Extending a lower bound as orbitals are added: the out-of-plane π electrons of formyl cyanide with its C2–H bond stretched to 1.45 Å

Formyl cyanide (C₂HNO, SMILES O=CC#N, with its heavy atoms numbered from the left), with its C2–H bond stretched from 1.11 to 1.45 Å. Bond lengths in Å: O–C2 1.20; C3–N 1.14. We keep 4 electrons in 4 delocalized RHF/cc-pVDZ orbitals, named by their main parts, and freeze the other 24. Filled in the mean field: 1 = p(O) + p(C2) + p(C3) + p(N), 2 = p(O) − p(C3) − p(N). Empty: 3 = p(O) − p(C2) − p(C3) + p(N), 4 = p(O) − p(C2) + p(C3) − p(N).

Let a_p and b_p remove an up and a down electron from orbital p, and E_pq = a_p†a_q + b_p†b_q. Then H = Σ h_pq E_pq + ½ Σ (pq|rs) (E_pq E_rs − δ_qr E_ps) is defined by these rounded integrals, with h_pq = h_qp and (pq|rs) = (qp|rs) = (rs|pq). Any others are set to zero. That can drop small repulsion integrals, apart from their mean field, which we add to h. With that and the rounding, this H is only a model of the active space. Energies are in millihartree.
h11 = −1591, h22 = −1459, h33 = −1233, h44 = −1017, h12 = −30, h13 = 1, h14 = −30, h23 = −50, h24 = 27, h34 = −33
(11|11) = 458, (11|22) = 316, (11|33) = 418, (11|44) = 340, (22|22) = 432, (22|33) = 341, (22|44) = 419, (33|33) = 421, (33|44) = 376, (44|44) = 455
(12|12) = 110, (13|13) = 111, (14|14) = 50, (23|23) = 75, (24|24) = 96, (34|34) = 134
(11|12) = 95, (11|13) = 29, (11|14) = 14, (11|23) = 63, (11|24) = −15, (11|34) = 95, (22|12) = −65, (22|13) = 16, (22|14) = 12, (22|23) = −34, (22|24) = 11, (22|34) = −79, (33|12) = 48, (33|13) = 2, (33|14) = −9, (33|23) = 22, (33|34) = 59, (44|12) = −59, (44|13) = −32, (44|14) = −2, (44|23) = −26, (44|24) = −23, (44|34) = −53
(12|13) = 42, (12|14) = 8, (12|23) = 61, (12|24) = 8, (12|34) = 105, (13|14) = 40, (13|23) = 26, (13|24) = 59, (13|34) = −6, (14|23) = 43, (14|24) = −22, (14|34) = −9, (23|24) = −42, (23|34) = 60, (24|34) = −24

We have numbered the empty orbitals roughly in order of falling occupation, from a preliminary diagonalization of the whole active space. We begin with orbitals 1 to 3, dropping every term of H that has another, and then bring back orbital 4. H, E₀, the operators and the sums over orbitals always refer to the orbitals kept so far.

E₀ is the lowest energy of this finite-basis H for 4 electrons with total spin 0. ⟨H⟩ is linear in the moments γ_pq = ⟨E_pq⟩ and Γ(pq|rs) = ⟨E_pq E_rs⟩ − δ_qr γ_ps, the spin-free one- and two-electron reduced density matrices (RDMs). As H is real, we can take the state to be real, with γ_pq = γ_qp and Γ(pq|rs) = Γ(rs|pq) = Γ(qp|sr). Minimizing ⟨H⟩ over all values of the moments that meet a chosen set of necessary conditions is a semidefinite program, and gives a lower bound (the variational 2-RDM method, or bootstrap).

Our operators are the excitations E_pq, the triplet excitations M_pq = √6 b_p†a_q, the singlet pairs S_pq = b_q a_p + b_p a_q, the triplet pairs T_pq = √6 a_q a_p, the hole pairs S† and T†, and c_p = √2 a_p and c†. The square roots only clear fractions. Averaging a state over all directions of its spin leaves γ and Γ unchanged, so we always do so, for trial states too. Then γ and Γ determine the averages of our operators' products. Normal ordering gives
⟨E_pq†E_rs⟩ = δ_pr γ_qs + Γ(qp|rs)
⟨M_pq†M_rs⟩ = 3δ_pr γ_qs − Γ(qp|rs) − 2Γ(qs|rp)
⟨S_pq†S_rs⟩ = Γ(pr|qs) + Γ(ps|qr)
⟨T_pq†T_rs⟩ = Γ(pr|qs) − Γ(ps|qr)
For holes, add 2δ_pq w_rs + 2δ_rs w_pq − δ_ps w_rq − δ_rq w_ps to each Γ(pq|rs), where w = δ − γ.

The N-representability conditions that we impose are:
- Sum rules, two for the number of electrons and one for the total spin: Σ γ_pp = 4, Σ_r Γ(pq|rr) = 3γ_pq and Σ_r Γ(pr|rq) = 0.
- Box bounds: 0 ≤ γ_pp ≤ 2, 0 ≤ Γ(pp|qq) ≤ 4, and any other γ is within ±1 and Γ within ±2.
- ⟨A†A⟩ ≥ 0 for each single operator A above.
- The square O†O has ⟨O†O⟩ ≥ 0 for every real combination O of the operators in a chosen basis, so that their moment matrix ⟨A†B⟩ is positive semidefinite. It has a block for each type of operator, and the constant 1 counts as type E. Complete blocks give the P (S, T), Q (S†, T†) and G (E, M) conditions. With only two holes, as at the start, Q alone would already be exact.

This H is small enough to diagonalize, so we do that first. To make a trial state, we take the main kets of the exact lowest state, and optimize and round their amplitudes. This trial state, which we don't normalize, gives an upper bound. In its kets, pq creates the singlet pair a_p†b_q† + a_q†b_p†, and pp creates a_p†b_p†.
ψ = 200|11 22⟩ − 23|22 33⟩ − 18|11 33⟩ + 9|12 33⟩ − 5|13 22⟩
Its energy is U ≈ −4187.756, and its correlation energy, counted from its first ket, is 22. The orbitals hold 1.97, 1.98 and 0.05 electrons. By the gap we mean U minus the lower bound, and by a gain or loss a rise or fall of the lower bound. We also solve with complete blocks beforehand, and use that bound and E₀ to judge our progress and decide when to stop.

We start with the operators that act only within orbitals {1, 3}:
Block E: 1, E11, E13, E31, E33
Block M: M11, M13, M31, M33
Block S: S11, S13, S33
Block S†: S11†, S13†, S33†
Block T: T13
Block T†: T13†
Block c: c1, c3
Block c†: c1†, c3†
The bound is then −6415.

At each step we look for single operators or small groups that would rule out the current minimizer, and shortlist them, mainly by cheap estimates that use ψ. We try each candidate by solving again, and keep the one that raises the bound most per operator. Those that we show or work through are picked afterwards: the winner, and a sample that favours large gains and violations. Choices are made before rounding, and ties or very near ties are broken arbitrarily. Gains, losses and computed bounds follow from the rounded gaps, so a very small gain or loss shows as zero. Moments, matrix entries, weights and other diagnostics are each rounded from unrounded values, so they can disagree in the last digits, or show as zero when small. Numbers are computed in floating point unless they are called proved. Proved bounds are rounded outwards, and the windows between them come from the printed numbers, as do percentages. By the minimizer we mean the optimal moments, taken near their analytic centre if they aren't unique.

The dual solution is a certificate: it writes ⟨H⟩ as the bound plus nonnegative terms, such as weighted squares. A term's slack is its value in ψ, so the slacks add up to the gap and show where the bound, or ψ, falls short. In a tight certificate, an operator's square can therefore have a large weight only if the operator nearly annihilates ψ. A certificate's split into squares isn't unique, so squares that we quote in different places can come from different splits.

Step 1. The gap is 2227. We try 21 candidates, and show 13.
Slack in each block or other part of the certificate, leaving out any that rounds to zero: box bounds 2217, single operators 6, E 1, M 1, S 1, T 1.
Terms with most slack, taking at most one from each block: 202(2 − Γ(12|22)) has 406; 122(2 + Γ(12|32)) has 243; 118(2 + Γ(11|12)) has 235.
(a) The minimizer has Γ(12|13) = −2 (0.00 in ψ; coefficient 84 in ⟨H⟩, counting every term with this moment), γ11 = 1.97, γ33 = 0.03, Γ(12|21) = −1.97 and Γ(13|31) = 0.00. For O = E13 + E21,
⟨O†O⟩ = [γ33 + Γ(13|31)] + [γ11 + Γ(12|21)] + 2Γ(12|13) = 0.03 + 0.00 − 4.00 = −3.97, against 0.06 in ψ.
Adding E21 would constrain Γ(11|12), Γ(12|13), Γ(12|33) and Γ(12|31), whose box-bound terms have slack 235 + 168 + 149 + 146 = 698. It gains 1099.
(b) The minimizer has Γ(12|32) = −2 (0.00 in ψ; coefficient 122 in ⟨H⟩), Γ(23|23) = −2 (−0.18 in ψ; coefficient 75 in ⟨H⟩), Γ(11|33) = 0.00, Γ(13|33) = 0.00, Γ(22|22) = 2 and Γ(33|33) = 0.03. For O = S13 + S22 + S33,
⟨O†O⟩ = [Γ(11|33) + Γ(13|31)] + 2Γ(22|22) + 2Γ(33|33) + 4Γ(12|32) + 4Γ(13|33) + 4Γ(23|23) = 0.00 + 4.00 + 0.06 − 8.00 + 0.00 − 8.00 = −11.94, against 3.4 in ψ.
Adding S22 would constrain Γ(12|32), Γ(12|12) and Γ(23|23), whose box-bound terms have slack 243 + 222 + 137 = 602. It gains 396.
(c) The minimizer has Γ(11|12) = −2 (−0.01 in ψ; coefficient 190 in ⟨H⟩), Γ(11|11) = 1.97 and Γ(11|22) = 3.93. For O = M11 − M21,
⟨O†O⟩ = [3γ11 − 3Γ(11|11)] + [3γ11 − 2Γ(11|22) − Γ(12|21)] + 6Γ(11|12) = 0.00 + 0.02 − 12.00 = −11.98, against less than 0.1 in ψ.
Adding M21 would constrain Γ(11|12), Γ(11|23), Γ(12|13), Γ(12|33) and Γ(12|31), whose box-bound terms have slack 235 + 186 + 168 + 149 + 146 = 884. It gains 1160.
Gains from other candidates: E12 → 1145; E12 and E21 → 1507; E32 → 477; M12 → 937; M23 → 807; M32 → 516; S12 → 502; S23 → 307; S12† → 672; S22† → 610.
We keep M21. Since M21 puts an electron into the nearly full orbital 2, it nearly annihilates ψ, and its square averages to only 0.047 there. The new certificate has M21 in the square of M21 − 0.41 M11 − 0.35 M33 − 0.18 M31 + …, with weight 131, and its cross terms with M21 supply 93 of the coefficient 96 of Γ(12|33) in ⟨H⟩.

In tables, O combines the new operators, and perhaps some already in the basis, so that its square has a negative average at the minimizer.

Steps 2 to 4, showing only what we keep:
step | gap | add | O | ⟨O†O⟩ | in ψ | gain
2 | 1067 | S22† | S13† + S22† | −8.0 | 0.02 | 593
3 | 474 | M23 | M23 − 0.7 M31 | −5.3 | 2.6 | 463
4 | 11.06 | M32 | M13 + M23 − 0.3 M32 − 0.2 M31 | −0.63 | 0.17 | 10.98

With 4 operators added, the gap is 0.082. We stop here, and accept this gap against the 0.046 that complete blocks would leave. We try removing each operator in turn, and drop 14 that add little. We keep these, with a gap of 0.082:
Block M: all but M12 and M22
Block S†: all but S12† and S23†

The sum-of-squares certificate for the conditions that we chose, rounded to rational numbers and verified in exact arithmetic, proves E₀ ≥ −4187.839.

With the trial state, we have proved −4187.839 ≤ E₀ ≤ −4187.756, a window of 0.083, or 0.38% of ψ's correlation energy. Our earlier diagonalization gave E₀ ≈ −4187.802, so the lower bound is off by 0.037 and the upper by 0.046.

Now bring back orbital 4, p(O) − p(C2) + p(C3) − p(N). That can lower E₀, so the last lower bound need not hold.

As before, we first diagonalize H, solve with complete blocks, and make a trial state:
ψ = 500|11 22⟩ − 66|22 33⟩ − 58|11 33⟩ − 44|11 44⟩ + 30|11 34⟩ + 25|12 34⟩ − 24|22 34⟩ + 23|12 33⟩ − 23|22 44⟩ + 16|33 44⟩ − 13|12 44⟩ − 12|13 22⟩ − 11|11 23⟩ − 8|13 24⟩ − 5|14 22⟩ + 3|14 33⟩ + 3|23 44⟩
Its energy is U ≈ −4225.215, and its correlation energy, counted from its first ket, is 59. The orbitals hold 1.93, 1.93, 0.09 and 0.05 electrons.

With the basis that we have, the bound is −10094.

No operator in the basis acts on the new orbital yet. So for as long as box bounds account for over 30% of the gap, we try whole classes of operators that do, and keep the class that gains most per operator if it closes at least a fifth of the gap. The gap is 5869.
Terms with most slack: 210(2 + Γ(12|43)) has 413; 210(2 + Γ(12|34)) has 410; 180(2 − Γ(22|34)) has 353.
The off-diagonal moments that lower the minimizer's energy most, relative to ψ, are Γ(12|43) = −2 (−0.03 in ψ; coefficient 210 in ⟨H⟩), Γ(12|34) = −2 (−0.05 in ψ; coefficient 210 in ⟨H⟩) and Γ(11|34) = −2 (−0.04 in ψ; coefficient 190 in ⟨H⟩).
add | gain
E14, E24, E34 | 297
E14, E24, E34, E41, E42, E43, E44 | 1525
E41, E42, E43 | 109
M14, M24, M34 | 3745
M14, M24, M34, M41, M42, M43, M44 | 5206
M41, M42, M43 | 2701
S14, S24, S34, S44 | 805
S14†, S24†, S34†, S44† | 2381
T14, T24, T34 | 560
T14†, T24†, T34† | 99
We keep M14, M24 and M34.

The gap is 2124.
Slack by part: box bounds 1656, single operators 26, M 364, S† 78.
Terms with most slack: the square of M33 − 0.93 M21 + 0.82 M31 − 0.67 M32 + … with weight 43 has 277; 134(2 + Γ(34|34)) has 271.
Off the diagonal, the energy is lowered most by Γ(11|34) = −2 (−0.04 in ψ; coefficient 190 in ⟨H⟩), Γ(12|34) = −1.41 (−0.05 in ψ; coefficient 210 in ⟨H⟩) and Γ(34|34) = −2 (0.03 in ψ; coefficient 134 in ⟨H⟩).
add | gain
E14, E24, E34 | 251
E14, E24, E34, E41, E42, E43, E44 | 1035
E41, E42, E43 | 139
M41, M42, M43 | 983
M41, M42, M43, M44 | 1461
S14, S24, S34, S44 | 299
S14†, S24†, S34†, S44† | 1241
T14, T24, T34 | 417
T14†, T24†, T34† | 112
We keep M41, M42, M43 and M44.

Steps 1 to 3, showing only what we keep:
step | gap | add | O | ⟨O†O⟩ | in ψ | gain
1 | 663 | S24† | S24† + 0.9 S13† | −1.3 | 0.01 | 169
2 | 494 | S12† | S13† + 0.9 S12† + 0.7 S24† | −1.3 | 0.02 | 146
3 | 348 | S44† | S11† + S44† + 0.9 S22† + 0.7 S33† | −3.5 | 3.8 | 81

If a square averages to −v at the minimizer, forcing it up to zero should raise the bound by about kv²/2, where k is its stiffness. A new operator often gains more than that, since it allows other squares too. One extra solve gives the stiffness of every square: 1/k = gᵀ(∇²Φ)⁻¹g, where g is the gradient of that average with respect to the independent moments, and Φ = −μ Σ log det is the interior-point solver's barrier, summed over the blocks and scalar inequalities, at the central path's point with μ = gap/200. These estimates can be a poor guide, so we leave them out at steps where box bounds account for much of the gap.

Step 4. The gap is 267.1. We try 22 candidates, and show 8.
Terms with most slack: the square of S11† + 0.86 S22† + 0.86 S33† + 0.76 S44† + … with weight 39 has 118; the square of M14 − 0.49 M32 − 0.49 M44 + 0.43 M21 + … with weight 45 has 70.
Off the diagonal, the energy is lowered most by Γ(12|34) = −1.29 (−0.05 in ψ; coefficient 210 in ⟨H⟩), Γ(13|24) = −1.75 (−0.16 in ψ; coefficient 118 in ⟨H⟩) and Γ(11|34) = −0.81 (−0.04 in ψ; coefficient 190 in ⟨H⟩).
add | lowest eigenvector of the enlarged matrix | eigenvalue −v | eigenvector's square in ψ | k | kv²/2 | gain
E12, E43 | 0.7 E12 + 0.7 E43 | −1.2 | 0.05 | 160 | 115 | 92.3
E21, E34 | 0.7 E34 + 0.7 E21 | −1.1 | 0.03 | 180 | 109 | 88.4
M12 | 0.7 M12 + 0.5 M21 + 0.2 M34 − 0.2 M11 + … | −1.3 | 0.26 | 46 | 39 | 52.9
S23† | 0.7 S23† − 0.4 S22† + 0.4 S13† + 0.3 S12† + … | −0.19 | 0.28 | 240 | 4.3 | 6.4
S34† | 0.6 S34† − 0.5 S22† + 0.5 S11† + 0.4 S12† + … | −1.0 | 0.36 | 130 | 65 | 66.6
T13, T24 | 0.7 T24 + 0.7 T13 | −1.9 | 0.01 | 84 | 152 | 98.4
T13†, T24† | 0.7 T13† + 0.7 T24† | −1.9 | 0.01 | 84 | 152 | 98.4
T14†, T24† | 0.8 T14† − 0.6 T24† | −1.1 | 0.08 | 50 | 30 | 28.4
We keep S34†. The new certificate has S34† in the square of S12† + 0.61 S34† + 0.36 S11† − 0.35 S22† + …, with weight 91, and its cross terms with S34† supply 111 of the coefficient 118 of Γ(13|24) in ⟨H⟩.

Step 5. The gap is 200.5. We try 22 candidates, and show 9.
Slack by part: single operators 3, M 102, S† 96.
add | eigenvector | −v | in ψ | k | kv²/2 | gain
E12, E22, E43 | 0.7 E43 + 0.7 E12 − 0.2 E22 | −1.5 | 0.22 | 92 | 104 | 90.7
E21, E34 | 0.7 E34 + 0.7 E21 | −1.2 | 0.03 | 140 | 101 | 81.2
M12 | 0.8 M12 + 0.3 M34 + 0.3 M43 − 0.2 M13 + … | −0.78 | 0.43 | 120 | 37 | 31.8
T13, T24 | 0.7 T24 + 0.7 T13 | −2.2 | 0.01 | 70 | 169 | 86.2
T23, T24 | 0.7 T23 − 0.7 T24 | −1.5 | 0.04 | 63 | 71 | 70.5
T13†, T14† | 0.7 T14† + 0.7 T13† | −1.5 | 0.04 | 63 | 71 | 70.5
T13†, T23† | 0.8 T13† + 0.6 T23† | −1.1 | 0.05 | 52 | 31 | 33.1
T13†, T24† | 0.7 T13† + 0.7 T24† | −2.2 | 0.01 | 70 | 169 | 86.2
T14†, T24† | 0.8 T14† − 0.6 T24† | −1.2 | 0.08 | 43 | 31 | 24.2
We keep T13 and T24.

Step 6. The gap is 114.3. We try 22 candidates, and show 8.
Terms with most slack: the square of S12† − 0.69 S22† + 0.65 S34† − 0.3 S44† + … with weight 51 has 28; the square of M44 − 0.8 M14 − 0.61 M33 + 0.55 M24 + … with weight 27 has 20.
add | eigenvector | −v | in ψ | k | kv²/2 | gain
E11, E22, E34 | 0.7 E34 − 0.5 E22 + 0.5 E11 | −1.0 | 0.03 | 68 | 34 | 46.0
E22, E34 | E34 − 0.2 E22 | −0.13 | 0.26 | 360 | 3.0 | 5.2
S23, S24 | 0.7 S23 − 0.7 S24 | −0.33 | 0.013 | 330 | 18 | 19.9
S23† | 0.7 S23† − 0.6 S24† + 0.2 S34† + 0.2 S12† + … | −0.37 | 0.058 | 350 | 24 | 30.2
T14 | 0.7 T14 + 0.7 T13 + … | −1.0 | 0.05 | 53 | 27 | 32.2
T23 | 0.7 T23 − 0.7 T24 − 0.09 T13 | −1.1 | 0.05 | 49 | 30 | 37.4
T12†, T13†, T14† | 0.7 T14† + 0.7 T13† + 0.2 T12† | −1.2 | 0.04 | 50 | 36 | 40.3
T13†, T14† | 0.7 T14† + 0.7 T13† | −1.1 | 0.05 | 52 | 31 | 37.4
We keep T23. The new certificate has T23 in the square of T23 − 0.73 T24 + …, with weight 40, and its cross terms with T23 supply −59 of the coefficient −158 of Γ(22|34) in ⟨H⟩.

Step 7. The gap is 76.9. We try 22 candidates, and show 8.
Slack by part: M 44, S† 29, T 4.
(a) The minimizer has γ33 = 0.40 (0.09 in ψ) and Γ(22|34) = 0.20 (0.04 in ψ; coefficient −158 in ⟨H⟩). For A = S23† and B = S24†,
⟨A†A⟩ = 2 − γ22 − γ33 + Γ(22|33) + Γ(23|32) = 0.01
⟨A†B⟩ = −γ34 + Γ(22|34) + Γ(23|42) = 0.21, ⟨B†B⟩ = 2 − γ22 − γ44 + Γ(22|44) + Γ(24|42) = 0.15
So O = A − 0.7B has ⟨O†O⟩ = −0.21, against 0.017 in ψ.
Adding S23† would give the enlarged matrix the lowest eigenvalue −0.23, whose eigenvector's square has stiffness 350, which suggests a gain of 9.3. It gains 11.3.
(b) The minimizer has Γ(12|44) = 0.19 (0.02 in ψ; coefficient −118 in ⟨H⟩) and Γ(22|34) = 0.20 (0.04 in ψ; coefficient −158 in ⟨H⟩). For A = T14, B = T23 and C = T24,
⟨A†A⟩ = Γ(11|44) − Γ(14|41) = 0.02
⟨A†B⟩ = Γ(12|43) − Γ(13|42) = −0.17, ⟨B†B⟩ = Γ(22|33) − Γ(23|32) = 0.15
⟨A†C⟩ = Γ(12|44) − Γ(14|42) = 0.29, ⟨B†C⟩ = Γ(22|34) − Γ(23|42) = 0.21, ⟨C†C⟩ = Γ(22|44) − Γ(24|42) = 0.28
So O = A + 0.7B − 0.7C has ⟨O†O⟩ = −0.62, against 0.026 in ψ.
Adding T14 would give eigenvalue −0.35 and stiffness 56, so we expect 3.4. It gains 4.6.
Gains from other candidates: E24 and E31 → 5.6; M12 → 3.5; S13, S14 and S22 → 5.2; S14† → 8.6; T12 → 2.3; T12 and T34 → 5.2.
We keep S23†. Since S23† puts an electron into the nearly full orbital 2, it nearly annihilates ψ, and its square averages to only 0.026 there. The new certificate has S23† in the square of S23† − 0.74 S24† + 0.58 S12† + 0.32 S34† + …, with weight 51, and its cross terms with S23† supply −76 of the coefficient −158 of Γ(22|34) in ⟨H⟩.

Step 8. The gap is 65.6. We try 22 candidates, and show 8.
Terms with most slack: the square of S12† + 0.46 S34† + 0.46 S11† + 0.38 S23† + … with weight 105 has 16; the square of M44 + 0.72 M43 + 0.63 M13 − 0.61 M34 + … with weight 26 has 13.
add | eigenvector | −v | in ψ | k | kv²/2 | gain
E12, E24 | 0.7 E24 + 0.7 E12 | −0.17 | 0.058 | 120 | 1.7 | 1.6
E12, E24, E31 | 0.8 E24 + 0.5 E12 + 0.3 E31 | −0.41 | 0.18 | 120 | 10 | 7.2
E21, E34 | 0.8 E34 + 0.6 E21 | −0.023 | 0.028 | 650 | 0.2 | 0.2
M12 | 0.7 M12 − 0.7 M24 − 0.1 M34 − 0.09 M23 + … | −0.89 | 0.11 | 21 | 8.3 | 8.2
S14, S22 | S14 + 0.2 S22 | −0.085 | 0.17 | 250 | 0.9 | 1.1
S14† | 0.7 S14† + 0.6 S22† + 0.2 S13† − 0.1 S34† + … | −0.66 | 0.036 | 53 | 12 | 14.7
T14 | 0.7 T14 + 0.6 T23 + 0.4 T13 − 0.2 T24 | −0.27 | 0.005 | 71 | 2.6 | 3.1
T12†, T13†, T14† | 0.6 T14† + 0.6 T13† + 0.5 T12† | −0.29 | 0.035 | 47 | 2.0 | 5.5
We keep S14†.

Step 9. The gap is 50.9. We try 22 candidates, and show 7.
Slack by part: M 31, S† 15, T 5.
(a) The minimizer has Γ(11|34) = −0.18 (−0.04 in ψ; coefficient 190 in ⟨H⟩) and Γ(12|33) = −0.18 (−0.04 in ψ; coefficient 96 in ⟨H⟩). For A = T14, B = T13 and C = T23,
⟨A†A⟩ = Γ(11|44) − Γ(14|41) = 0.03
⟨A†B⟩ = Γ(11|34) − Γ(13|41) = −0.26, ⟨B†B⟩ = Γ(11|33) − Γ(13|31) = 0.41
⟨A†C⟩ = Γ(12|43) − Γ(13|42) = −0.13, ⟨B†C⟩ = Γ(12|33) − Γ(13|32) = −0.28, ⟨C†C⟩ = Γ(22|33) − Γ(23|32) = 0.19
So O = A + 0.7B + 0.7C has ⟨O†O⟩ = −0.50, against 0.004 in ψ.
Adding T14 would give eigenvalue −0.28 and stiffness 75, so we expect 2.9. It gains 5.8.
(b) The minimizer has Γ(13|24) = −0.81 (−0.16 in ψ; coefficient 118 in ⟨H⟩), γ11 = 1.79, γ44 = 0.16, Γ(13|31) = −0.12 and Γ(24|42) = −0.09. For O = E24 + 0.4 E31,
⟨O†O⟩ = [γ44 + Γ(24|42)] + 0.16[γ11 + Γ(13|31)] + 0.8Γ(13|24) = 0.07 + 0.27 − 0.65 = −0.31, against 0.21 in ψ.
Adding E24 and E31 would give eigenvalue −0.27 and stiffness 120, so we expect 4.4. They gain 4.8.
Gains from other candidates: M12 → 2.3; T12 → 1.3; T12 and T34 → 1.9; T12† and T34† → 0.3; T14†, T23† and T24† → 4.4.
We keep T14. The new certificate has T14 in the square of T14 − 0.46 T24 + 0.44 T23 + 0.42 T13, with weight 34, and its cross terms with T14 supply 29 of the coefficient 190 of Γ(11|34) in ⟨H⟩.

Step 10. The gap is 45.1. We try 21 candidates, and show 8.
Terms with most slack: the square of M34 − 0.75 M43 − 0.65 M44 − 0.54 M14 + … with weight 25 has 12; the square of S12† + 0.82 S11† + 0.36 S34† − 0.24 S14† + … with weight 83 has 6.
(a) The minimizer has Γ(13|24) = −0.78 (−0.16 in ψ; coefficient 118 in ⟨H⟩), γ11 = 1.83, γ44 = 0.15, Γ(13|31) = −0.15 and Γ(24|42) = −0.09. For O = E24 + 0.4 E31,
⟨O†O⟩ = [γ44 + Γ(24|42)] + 0.16[γ11 + Γ(13|31)] + 0.8Γ(13|24) = 0.06 + 0.27 − 0.62 = −0.29, against 0.21 in ψ.
Adding E24 and E31 would give eigenvalue −0.25 and stiffness 200, so we expect 6.3. They gain 8.3.
(b) The minimizer has Γ(11|33) = 0.36 (0.09 in ψ) and Γ(11|34) = −0.17 (−0.04 in ψ; coefficient 190 in ⟨H⟩). For A = M13, B = M14 and C = M12,
⟨A†A⟩ = 3γ33 − 2Γ(11|33) − Γ(13|31) = 0.209
⟨A†B⟩ = 3γ34 − 2Γ(11|34) − Γ(13|41) = 0.214, ⟨B†B⟩ = 3γ44 − 2Γ(11|44) − Γ(14|41) = 0.298
⟨A†C⟩ = 3γ23 − 2Γ(11|23) − Γ(12|31) = 0.140, ⟨B†C⟩ = 3γ24 − 2Γ(11|24) − Γ(12|41) = −0.002, ⟨C†C⟩ = 3γ22 − 2Γ(11|22) − Γ(12|21) = 0.266
So O = A − 0.7B − 0.5C has ⟨O†O⟩ = −0.019, against 0.12 in ψ.
Adding M12 would give eigenvalue −0.067 and stiffness 360, so we expect 0.8. It gains 2.0.
(c) The minimizer has Γ(34|34) = −0.15 (0.03 in ψ; coefficient 134 in ⟨H⟩), Γ(22|22) = 1.70, Γ(23|23) = −0.36, Γ(24|24) = −0.25, Γ(33|33) = 0.20 and Γ(44|44) = 0.14. For O = S44 + 0.9 S33 + 0.3 S22,
⟨O†O⟩ = 2Γ(44|44) + 1.62Γ(33|33) + 0.18Γ(22|22) + 3.6Γ(34|34) + 1.2Γ(24|24) + 1.08Γ(23|23) = 0.28 + 0.32 + 0.31 − 0.54 − 0.30 − 0.39 = −0.32, against 0.15 in ψ.
Adding S22, S33 and S44 would give eigenvalue −0.17 and stiffness 530, so we expect 7.7. They gain 7.2.
Gains from other candidates: E13, E24 and E31 → 10.2; E14, E23 and E41 → 0.5; T12 → 1.1; T12 and T34 → 4.2; T12† and T34† → 3.1.
We keep E24 and E31.

Steps 11 to 14, showing only what we keep:
step | gap | add | O | ⟨O†O⟩ | in ψ | gain
11 | 36.8 | S11, S22, S33, S44 | S33 + S44 + 0.3 S22 + 0.2 S11 | −0.55 | 0.043 | 13.6
12 | 23.20 | S12, S23, S34 | S34 − 0.5 S44 + 0.3 S23 + 0.2 S12 − 0.1 S22 | −0.14 | 0.011 | 8.52
13 | 14.68 | T34 | T23 + 0.9 T34 | −0.21 | 0.15 | 5.39
14 | 9.29 | E13, E42 | E24 + 0.9 E13 + 0.3 E31 + 0.3 E42 | −0.27 | 0.061 | 4.25

With 29 operators added, the gap is 5.04. We stop here to keep the program small. We try removing each operator in turn, but drop none.

The sum-of-squares certificate for the conditions that we chose, rounded to rational numbers and verified in exact arithmetic, proves E₀ ≥ −4230.26. These are some of its main squares:
weight | operator | slack
153 | S34 + 0.29 S23 − 0.25 S44 + 0.21 S33 + … | 0.5
103 | S23† − 0.84 S24† + 0.49 S14† + 0.28 S12† + … | 0.2
89 | S12† + 0.44 S11† − 0.33 S22† + 0.2 S34† + … | 0.1
50 | S11† + 0.78 S22† + 0.24 S33† + 0.14 S44† + … | 0.2
49 | S44 + 0.89 S33 + 0.2 S22 + 0.19 S11 + … | 0.2
To see why S12† and S34† go together, note that S12†|12 34⟩ = −2 S34†|11 22⟩ and S12†|13 24⟩ = S34†|11 22⟩. In ψ, |12 34⟩, |13 24⟩ and |11 22⟩ have amplitudes 25, −8 and 500, so they cancel in S12† + 0.12 S34†. Its square averages to 0.011 in ψ, against 0.037 for S12† alone.
Note that S11†|22 33⟩ = S33†|11 22⟩. These kets have amplitudes −66 and 500 in ψ, so they cancel in S11† + 0.13 S33†. Its square averages to 0.027 in ψ, against 0.094 for S11† alone.
Note that S44|11 44⟩ = S22|11 22⟩. These kets have amplitudes −44 and 500 in ψ, so they cancel in S44 + 0.088 S22. Its square averages to 0.015 in ψ, against 0.046 for S44 alone.

With the trial state, we have proved −4230.26 ≤ E₀ ≤ −4225.21, a window of 5.05, or 8.6% of ψ's correlation energy. Our earlier diagonalization gave E₀ ≈ −4225.29, so the lower bound is off by 4.97 and the upper by 0.08.

Here is a summary, with the gaps that complete blocks would leave, alone and with the T1 and T2 conditions (⟨O†O + OO†⟩ ≥ 0 for every cubic O):
orbitals | operators kept | gap | with P, Q and G | with T1 and T2 too
3 | 11 | 0.082 | 0.046 | 0.046
4 | 40 | 5.04 | 0.850 | 0.079